Bounds on the lowest ²Σ⁺ and ⁴Σ⁺ levels of LiHeH₂⁴⁺ (line, R = 0.8 bohr)

Three electrons move in the continuum around fixed nuclei: Li, H(1), H(2) and He lie on a line in that order, with spacing R, where R = 0.8. In atomic units Ĥ = h₁ + h₂ + h₃ + 1/r₁₂ + 1/r₁₃ + 1/r₂₃, with h = −∇²/2 − 3/r_Li − 1/r_H(1) − 1/r_H(2) − 2/r_He. Energies omit the nuclear repulsion, 1/0.8 + 2/0.8 + 3/0.8 + 2/1.6 + 3/1.6 + 6/2.4 = 13.125. The point group is C∞v, of whose rotations about the z axis only multiples of 45° are used to sort the states. In each of the sectors ²Σ⁺ (totally symmetric) and ⁴Σ⁺, the levels are E₀ ≤ E₁ ≤ …, with each multiplet counted once. Enclose E₀.

Bounds are rounded outwards (lower ones and ρ down, upper ones up). Percentage gaps come from the printed numbers.

The simplest bound unites the centres. With the hydrogen-like g_A = −∇²/2 − 7/r_A, h = (3/7)g_Li + (1/7)g_H(1) + (1/7)g_H(2) + (2/7)g_He, so dropping the repulsion and filling each g's shells gives at least −55.125 for doublets (1s² 2s) and −36.75 for quartets (1s 2s 2p). The states of h below −1.1 are counted by the eigenvalues above 1 of its Birman–Schwinger kernel. Expanding that in 2024 Sturmians, with a bound on the rest, shows that eigenvalue number 32 is at most 0.983, so there are only 31: 11×σ + 6×π + 3×δ + φ. Gaussian orbitals |i⟩ approximate those, and 2×π + 2×σ more allow for correlation. Bounds on their residuals prove h ≥ Σ eᵢ|i⟩⟨i| − 1.1(1 − P), where P projects on all 37. These are the main ones used below, with their radius about the centre of charge, their mean inverse distance from each kind of centre (which shows where they sit) and their e:

orbital | √⟨r²⟩ | ⟨1/r_Li⟩ | ⟨1/r_H(1)⟩ | ⟨1/r_H(2)⟩ | ⟨1/r_He⟩ | e
1σ | 1.07 | 2.88 | 1.44 | 0.71 | 0.45 | −7.334
2σ | 1.18 | 0.70 | 0.99 | 1.64 | 1.62 | −5.512
3σ | 1.29 | 0.98 | 1.30 | 1.07 | 1.32 | −4.133
1π | 1.43 | 0.83 | 0.90 | 0.75 | 0.55 | −3.412
4σ | 2.0 | 0.83 | 0.71 | 0.51 | 0.41 | −2.806
5σ | 2.1 | 0.58 | 0.64 | 0.87 | 0.68 | −2.459
1δ | 2.2 | 0.51 | 0.55 | 0.52 | 0.44 | −2.065
6σ | 2.1 | 0.71 | 0.71 | 0.66 | 0.74 | −2.054
1φ | 3.2 | 0.35 | 0.37 | 0.36 | 0.33 | −1.341

Without repulsion a configuration has its bare energy, the sum of its e. Bazley's projection restores part of the repulsion: by Cauchy–Schwarz, 1/r₁₂ is at least the operator that is (Q r₁₂ Q)⁻¹ on a set Q of orbital pairs and 0 elsewhere. One use of it is to split Ĥ into pairs, as half the sum of hᵢ + hⱼ + 2/rᵢⱼ. Each term is then above −11.747 (³Σ⁺) as a triplet and −11.997 (¹Σ⁺) as a singlet. That gives (3/4)(−11.747 − 11.997) ≥ −17.808 for doublets, which have on average 3/2 pairs of each kind, and (3/2)(−11.747) ≥ −17.621 for quartets, whose three pairs are all triplets. With the three projected repulsions kept together, a state with an electron outside P is only known to lie above the other two electrons' bound plus that electron's −1.1. That is a ceiling on the bounds, at −13.164 − 1.1 = −14.264 for doublets and −12.279 − 1.1 = −13.379 for quartets. With all pairs in Q, the sectors with the lowest bounds are:

sector | lowest configuration | bare | configurations | E₀ ≥
²Σ⁺ | (1σ)² 2σ | −7.334 − 7.334 − 5.512 = −20.180 | 1933 | −17.501
²Π | (1σ)² 1π | −7.334 − 7.334 − 3.412 = −18.080 | 2816 | −15.260
²Δ | (1σ)² 1δ | −7.334 − 7.334 − 2.065 = −16.733 | 2081 | −14.340
²Φ | (1σ)² 1φ | −7.334 − 7.334 − 1.341 = −16.009 | 1402 | ceiling
⁴Σ⁺ | 1σ 2σ 3σ | −7.334 − 5.512 − 4.133 = −16.979 | 797 | −15.050
⁴Π | 1σ 2σ 1π | −7.334 − 5.512 − 3.412 = −16.258 | 1313 | −14.426
⁴Δ | 1σ 2σ 1δ | −7.334 − 5.512 − 2.065 = −14.911 | 955 | −13.461
⁴Φ | 1σ 2σ 1φ | −7.334 − 5.512 − 1.341 = −14.187 | 634 | ceiling
⁴Σ⁻ | 1σ (1π)² | −7.334 − 3.412 − 3.412 = −14.158 | 667 | ceiling

The next bare energies in ²Σ⁺ are (1σ)² 3σ at −18.801, 1σ (2σ)² at −18.358 and (1σ)² 4σ at −17.474. The next bare energies in ⁴Σ⁺ are 1σ 2σ 4σ at −15.652, 1σ 2σ 5σ at −15.305 and 1σ 2σ 6σ at −14.900. With Q limited to pairs of the lowest orbitals (120 s in all), the ceiling and the first two levels' bounds are:

orbitals | ²Σ⁺ ceiling | E₀ ≥ | E₁ ≥ | ⁴Σ⁺ ceiling | E₀ ≥ | E₁ ≥
2 | −14.429 | −17.742 | −17.463 | −13.420 | −16.454 | −15.127
3 | −14.410 | −17.678 | −16.252 | −13.393 | −15.187 | −15.100
5 | −14.405 | −17.673 | −16.249 | −13.393 | −15.187 | −15.100
8 | −14.377 | −17.642 | −16.234 | −13.389 | −15.176 | −14.749
12 | −14.365 | −17.619 | −16.200 | −13.385 | −15.105 | −14.155
18 | −14.356 | −17.608 | −16.189 | −13.384 | −15.094 | −14.083
31 | −14.349 | −17.598 | −16.176 | −13.383 | −15.079 | −14.077
34 | −14.291 | −17.535 | −16.167 | −13.380 | −15.066 | −14.058
37 | −14.264 | −17.501 | −16.146 | −13.379 | −15.050 | −14.052

For a normalized ψ of K symmetrized correlated Gaussians, λ = ⟨Ĥ⟩ is an upper bound and r = (Ĥ − λ)ψ is the residual. If λ < ρ ≤ E₁, then (Ĥ − E₀)(Ĥ − ρ) ≥ 0, which gives Temple's E₀ ≥ λ − ‖r‖²/(ρ − λ). Even with half its kinetic energy, h is certified to stay above −13.3. So with T the electrons' kinetic energy and any s > 0, Ĥ + c ≥ (T + s)/2 for c = 39.9 + s/2. Dividing the product by Ĥ + c discounts the residual's short wavelengths, and gives the weighted bound E₀ ≥ λ − μ(ρ + c)/(ρ − λ) for a certified μ ≥ 2⟨r|(T + s)⁻¹|r⟩. Both norms are rounded up far enough to cover the rounding of λ.

²Σ⁺ has ρ = −16.146, s = 10 and c = 44.9:

K | λ | ‖r‖² | μ | Temple's bound | weighted bound | seconds
4 | −17.033 | 30.9 | 0.335 | −51.9 | −27.893 | 0.1
8 | −17.181 | 26.1 | 0.195 | −42.4 | −22.599 | 0.2
16 | −17.266 | 17.0 | 0.0866 | −32.5 | −19.490 | 0.6
32 | −17.302 | 11.7 | 0.0324 | −27.5 | −18.108 | 1.6
64 | −17.315 | 7.29 | 0.0107 | −23.56 | −17.579 | 5.6
128 | −17.3191 | 3.91 | 0.00292 | −20.66 | −17.3907 | 22
256 | −17.3202 | 1.69 | 0.000594 | −18.76 | −17.3348 | 110

In the last row ρ − λ = 1.1742, so the weighted bound subtracts 0.000594·28.754/1.1742 ≤ 0.0146.

⁴Σ⁺ has ρ = −14.052, s = 10 and c = 44.9:

K | λ | ‖r‖² | μ | Temple's bound | weighted bound | seconds
4 | −14.640 | 26.0 | 0.347 | −58.9 | −32.845 | 0.1
8 | −14.802 | 22.4 | 0.202 | −44.7 | −23.111 | 0.3
16 | −14.906 | 16.7 | 0.104 | −34.5 | −18.663 | 0.7
32 | −14.952 | 10.6 | 0.0419 | −26.8 | −16.389 | 2.0
64 | −14.969 | 6.32 | 0.0126 | −21.87 | −15.393 | 7.3
128 | −14.974 | 3.68 | 0.00342 | −18.97 | −15.089 | 27
256 | −14.9762 | 1.86 | 0.000728 | −16.99 | −15.0005 | 110

In the last row ρ − λ = 0.9242, so the weighted bound subtracts 0.000728·30.848/0.9242 ≤ 0.0243.

Here are the lower bounds together. In brackets is each one's gap to the best upper bound, relative to the ionization energy (the ion's ground energy, from a separate trial function, less this level's upper bound: −13.028 + 17.320 = 4.292 for ²Σ⁺) and the mean electron repulsion (1.927 for ⁴Σ⁺).

method | ²Σ⁺ | ⁴Σ⁺
united centres | −55.125 (881%) | −36.75 (1130%)
bare | −20.180 (67%) | −16.979 (104%)
pairs | −17.808 (11%) | −17.621 (137%)
Bazley, 37 orbitals | −17.501 (4.2%) | −15.050 (3.8%)
Temple | −18.76 (34%) | −16.99 (105%)
weighted | −17.3348 (0.34%) | −15.0005 (1.3%)
E₀ ∈ | [−17.3348, −17.3202] | [−15.0005, −14.9762]

⁴Σ⁺ − ²Σ⁺ is in [2.3197, 2.3586], and the first row whose bound on ⁴Σ⁺ proves that order is "bare". Adding 13.125 for the centres puts ²Σ⁺ above −4.210, at least 5.012 above separated ground-state Li⁺ + He⁺ + H⁺ + H⁺ (at most −(3 − 5/16)² − 2 ≤ −9.222, by a screened 1s² trial function). Adding 13.125 for the centres puts ⁴Σ⁺ above −1.876, at least 5.124 above separated ground-state Li²⁺ + He⁺ + H + H⁺ (−9/2 − 2 − 1/2 = −7). The lowest doublet is ²Σ⁺, as the same methods give ²Π ≥ −15.260, ²Δ ≥ −14.340 and at least −14.264 in every other sector. The lowest quartet is ⁴Σ⁺, as the same methods give ⁴Π ≥ −14.426, ⁴Δ ≥ −13.461 and at least −13.379 in every other sector. The last trial functions have these means, which are not bounds (Σ runs over the electrons or their pairs, and equivalent centres are averaged):

state | kinetic energy | r₁₂ | Σ1/rᵢⱼ | Σ1/r_Li | Σ1/r_H(1) | Σ1/r_H(2) | Σ1/r_He
²Σ⁺ | 9.695 | 1.68 | 2.626 | 5.778 | 3.639 | 2.971 | 2.849
⁴Σ⁺ | 10.011 | 1.86 | 1.927 | 4.442 | 3.544 | 3.287 | 3.378